Envelope bounds from Coulomb and oscillator tangents

(a) A particle in four dimensions has H = −∇² + V with V = r + ln r (ħ²/2m = 1). E(n, ℓ) is the level with n radial nodes and angular momentum ℓ. Enclose E(0, 1), E(0, 8) and E(1, 0).
(b) As in (a), with V = r + 4 ln r.
(c) As in (a), with V = r + 8 ln r.

Bounds are rounded outwards (lower ones down, upper ones up). Percentage gaps come from the rounded numbers as printed.

(a) Here V′ = 1 + 1/r, and
  (r²V′)′ = 2r + 1 ≥ 0
  (V′/r)′ = −1/r² − 2/r³ ≤ 0
So V is convex in −1/r and concave in r². It lies above each tangent A − Z/r, with levels A − Z²/(2n + 2ℓ + 3)², and below each tangent B + ω²r², with levels B + ω(4n + 2ℓ + 4).

E(0, 1). The best Coulomb contact solves r³V′ = 25/2, near r = 2.03. At r = 2, Z = r²V′ = 6 and A = V + rV′ = 5 + ln 2, so E ≥ 5 + ln 2 − (6/5)² = 89/25 + ln 2 > 4.25. For the oscillator r³V′ = 18 near 2.33. At r = 5/2, ω² = V′/(2r) = 7/25 and B = V − rV′/2 = 3/4 + ln(5/2), so E ≤ 3/4 + ln(5/2) + 6√(7/25) < 4.85.

E(0, 8). The best Coulomb contact solves r³V′ = 361/2, near r = 5.34. At r = 16/3, Z = r²V′ = 304/9 and A = V + rV′ = 35/3 + ln(16/3), so E ≥ 35/3 + ln(16/3) − (16/9)² > 10.18. For the oscillator r³V′ = 200 near 5.53. At r = 11/2, ω² = V′/(2r) = 13/121 and B = V − rV′/2 = 9/4 + ln(11/2), so E ≤ 9/4 + ln(11/2) + 20√(13/121) < 10.52.

E(1, 0). The best Coulomb contact solves r³V′ = 25/2, near r = 2.03. At r = 2, Z = r²V′ = 6 and A = V + rV′ = 5 + ln 2, so E ≥ 5 + ln 2 − (6/5)² = 89/25 + ln 2 > 4.25. For the oscillator r³V′ = 32 near 2.87. At r = 3, ω² = V′/(2r) = 2/9 and B = V − rV′/2 = 1 + ln 3, so E ≤ 1 + ln 3 + 8√(2/9) = 1 + 8√2/3 + ln 3 < 5.87.

The bounds, and their gap as a share of the state's kinetic energy, are
level | lower | upper | numerical (uncertified) | kinetic energy (uncertified) | gap
E(0, 1) | 4.25 | 4.85 | 4.636 | 1.63 | 37%
E(0, 8) | 10.18 | 10.52 | 10.408 | 3.24 | 10%
E(1, 0) | 4.25 | 5.87 | 5.398 | 1.85 | 88%

(b) Here V′ = 1 + 4/r, and
  (r²V′)′ = 2r + 4 ≥ 0
  (V′/r)′ = −1/r² − 8/r³ ≤ 0
So V is convex in −1/r and concave in r².

E(0, 1). The best Coulomb contact solves r³V′ = 25/2, near r = 1.51. At r = 3/2, Z = r²V′ = 33/4 and A = V + rV′ = 7 + 4 ln(3/2), so E ≥ 7 + 4 ln(3/2) − (33/20)² > 5.89. For the oscillator r³V′ = 18 near 1.77. At r = 5/3, ω² = V′/(2r) = 51/50 and B = V − rV′/2 = 4 ln(5/3) − 7/6, so E ≤ 4 ln(5/3) − 7/6 + 6√(51/50) < 6.94.

E(0, 8). The best Coulomb contact solves r³V′ = 361/2, near r = 4.59. At r = 9/2, Z = r²V′ = 153/4 and A = V + rV′ = 13 + 4 ln(9/2), so E ≥ 13 + 4 ln(9/2) − (153/76)² > 14.96. For the oscillator r³V′ = 200 near 4.77. At r = 5, ω² = V′/(2r) = 9/50 and B = V − rV′/2 = 1/2 + 4 ln 5, so E ≤ 1/2 + 4 ln 5 + 20√(9/50) < 15.43.

E(1, 0). The best Coulomb contact solves r³V′ = 25/2, near r = 1.51. At r = 3/2, Z = r²V′ = 33/4 and A = V + rV′ = 7 + 4 ln(3/2), so E ≥ 7 + 4 ln(3/2) − (33/20)² > 5.89. For the oscillator r³V′ = 32 near 2.26. At r = 2, ω² = V′/(2r) = 3/4 and B = V − rV′/2 = 4 ln 2 − 1, so E ≤ 4 ln 2 − 1 + 8√(3/4) < 8.71.

The bounds, and their gap as a share of the state's kinetic energy, are
level | lower | upper | numerical (uncertified) | kinetic energy (uncertified) | gap
E(0, 1) | 5.89 | 6.94 | 6.453 | 2.85 | 37%
E(0, 8) | 14.96 | 15.43 | 15.236 | 4.36 | 11%
E(1, 0) | 5.89 | 8.71 | 7.565 | 3.05 | 92%

(c) Here V′ = 1 + 8/r, and
  (r²V′)′ = 2r + 8 ≥ 0
  (V′/r)′ = −1/r² − 16/r³ ≤ 0
So V is convex in −1/r and concave in r².

E(0, 1). The best Coulomb contact solves r³V′ = 25/2, near r = 1.17. At r = 6/5, Z = r²V′ = 276/25 and A = V + rV′ = 52/5 + 8 ln(6/5), so E ≥ 52/5 + 8 ln(6/5) − (276/125)² > 6.98. For the oscillator r³V′ = 18 near 1.38. At r = 3/2, ω² = V′/(2r) = 19/9 and B = V − rV′/2 = 8 ln(3/2) − 13/4, so E ≤ 8 ln(3/2) − 13/4 + 6√(19/9) < 8.72.

E(0, 8). The best Coulomb contact solves r³V′ = 361/2, near r = 3.90. At r = 4, Z = r²V′ = 48 and A = V + rV′ = 16 + 8 ln 4, so E ≥ 16 + 8 ln 4 − (48/19)² > 20.70. For the oscillator r³V′ = 200 near 4.07. At r = 4, ω² = V′/(2r) = 3/8 and B = V − rV′/2 = 8 ln 4 − 2, so E ≤ 8 ln 4 − 2 + 20√(3/8) < 21.34.

E(1, 0). The best Coulomb contact solves r³V′ = 25/2, near r = 1.17. At r = 5/4, Z = r²V′ = 185/16 and A = V + rV′ = 21/2 + 8 ln(5/4), so E ≥ 21/2 + 8 ln(5/4) − (37/16)² > 6.93. For the oscillator r³V′ = 32 near 1.81. At r = 2, ω² = V′/(2r) = 5/4 and B = V − rV′/2 = 8 ln 2 − 3, so E ≤ 8 ln 2 − 3 + 8√(5/4) < 11.49.

The bounds, and their gap as a share of the state's kinetic energy, are
level | lower | upper | numerical (uncertified) | kinetic energy (uncertified) | gap
E(0, 1) | 6.98 | 8.72 | 7.822 | 4.67 | 37%
E(0, 8) | 20.70 | 21.34 | 21.050 | 6.01 | 11%
E(1, 0) | 6.93 | 11.49 | 9.496 | 4.83 | 94%